Three qubits on a chain with XX coupling, and one mode with bond coupling

With Pauli matrices X, Y, Z and an untruncated oscillator a, in units of a's quantum,
H = Z₁ + Z₂ + Z₃ + 0.5(X₁X₂ + X₂X₃) + a†a + 0.4(X₁X₂ − X₂X₃)(a + a†).
Bound the ground energy E from below, by sums of squares and by constraints on the ground state's moments.

Bounds are rounded outwards (lower ones down, upper ones up). Gaps and percentages come from the printed numbers.

H is real and commutes with Z₁Z₂Z₃ and the relabelling (3 → 1, 1 → 3, a → −a). A Ritz state with up to 6 quanta gives E ≤ −3.18748770, which is S ≈ 0.0626 below the uncoupled level at −3.1249. Dropping the square A†A with A = 0.4(X₁X₂ − X₂X₃) + a leaves −0.32 + Z₁ + Z₂ + Z₃ + 0.5(X₁X₂ + X₂X₃) + 0.32X₁X₃, so E ≥ −3.4433, a gap of 4.1 S.

Any other squares A†A may be dropped too, if what remains acts on the qubits alone. Letting A combine a, a† and qubit operators of the same symmetry gives −3.187586, closing 99.96% of that gap. No single further pair of terms, a symmetrized Pauli operator times a lowering and a raising operator, gains much.

Pruned and rounded, such a certificate is H = R + Σ Qᵢⱼvᵢ†vⱼ, with Q positive semidefinite and given by its lower triangle:
v = (X₁X₂ − X₂X₃, i(Y₁X₂ − X₂Y₃), i(X₁Y₂Z₃ − Z₁Y₂X₃), a, a†),
Q = [0.534; −0.249, 0.119; 0.249, −0.118, 0.119; 0.243, −0.077, 0.077, 0.947; 0.157, −0.077, 0.077, 0, 0.053].
Expanding reproduces H's terms with oscillators, here up to adjoints and relabelling:
X₁X₂a: 0.243 + 0.157 = 0.4
a†a: 0.947 + 0.053 = 1
iY₁X₂a: 0.077 − 0.077 = 0
iX₁Y₂Z₃a: −0.077 + 0.077 = 0
What remains is R = −1.597 + 0.502(Z₁ + Z₃) + Z₂ + 0.5(X₁X₂ + X₂X₃) + 0.498(Z₁Z₂ + Z₂Z₃) + 1.068X₁X₃ + 0.476Y₁Y₃ + 0.472(X₁Z₂X₃ + Z₁Z₂Z₃), whose lowest eigenvalue gives E ≥ −3.198. This short version closes 96% of the first gap.

Allowing every A that is linear in the oscillator is the same as minimizing ⟨H⟩ over moments of degree 2 with all ⟨A†A⟩ ≥ 0, and gives −3.1874896. An eigenstate also has ⟨[H, O]⟩ = 0.
A ground state has ⟨O†[H, O]⟩ ≥ 0 as well, since O cannot lower its energy. One case limits the fourth moment:
O = a²: ⟨0.8(X₁X₂a†²a − X₂X₃a†²a) + 2a†²a²⟩ ≤ 0.

In the table O runs over the products whose commutator fits the degree, and ⟨Oᵢ†[H, Oⱼ]⟩ is a positive matrix. A row keeps the bound from a subset of its constraints if that came out higher.
constraints | moments | lower bound | gap/S | time
degree 2: squares | 59 | −3.1874896 | 3.0e-5 | 10 ms
and [H, O] | 59 | −3.18748801 | 5.0e-6 | 10 ms
and O†[H, O] | 59 | −3.18748801* | 5.0e-6 | 90 ms
degree 4: squares alone | 137 | −3.1874896 | 3.0e-5 | 50 ms
and O†[H, O] for O = a² | 137 | −3.18748804 | 5.4e-6 | 60 ms
and [H, O] | 137 | −3.18748777 | 1.1e-6 | 60 ms
and O†[H, O] | 137 | −3.18748777* | 1.1e-6 | 0.9 s
*Proved, but the solver was too inaccurate to tell whether these constraints give more.
Squares of degree 4 alone gain nothing, as their quartic terms cannot cancel. The solver's residuals are bounded with the ground state's ‖aᵏψ‖ ≤ 0.8ᵏ, which follows from taking those powers for O. Maximizing ⟨H⟩ under the last row's constraints gives E ≤ −3.1874875 with no trial state.

With ⟨H⟩ held below the Ritz bound, the sixth row encloses these moments of the equal mixture of ground states:
moment | first row's optimum (uncertified) | proved
⟨Z₁⟩ | −0.958 | [−0.9579, −0.9578]
⟨Z₂⟩ | −0.917 | [−0.9175, −0.9174]
⟨X₁X₂⟩ | −0.234 | [−0.2345, −0.2344]
⟨X₁X₂a⟩ | −0.087 | [−0.0866, −0.0865]
⟨a²⟩ | 0.069 | [0.0692, 0.0693]
⟨a†a⟩ | 0.019 | [0.0185, 0.0186]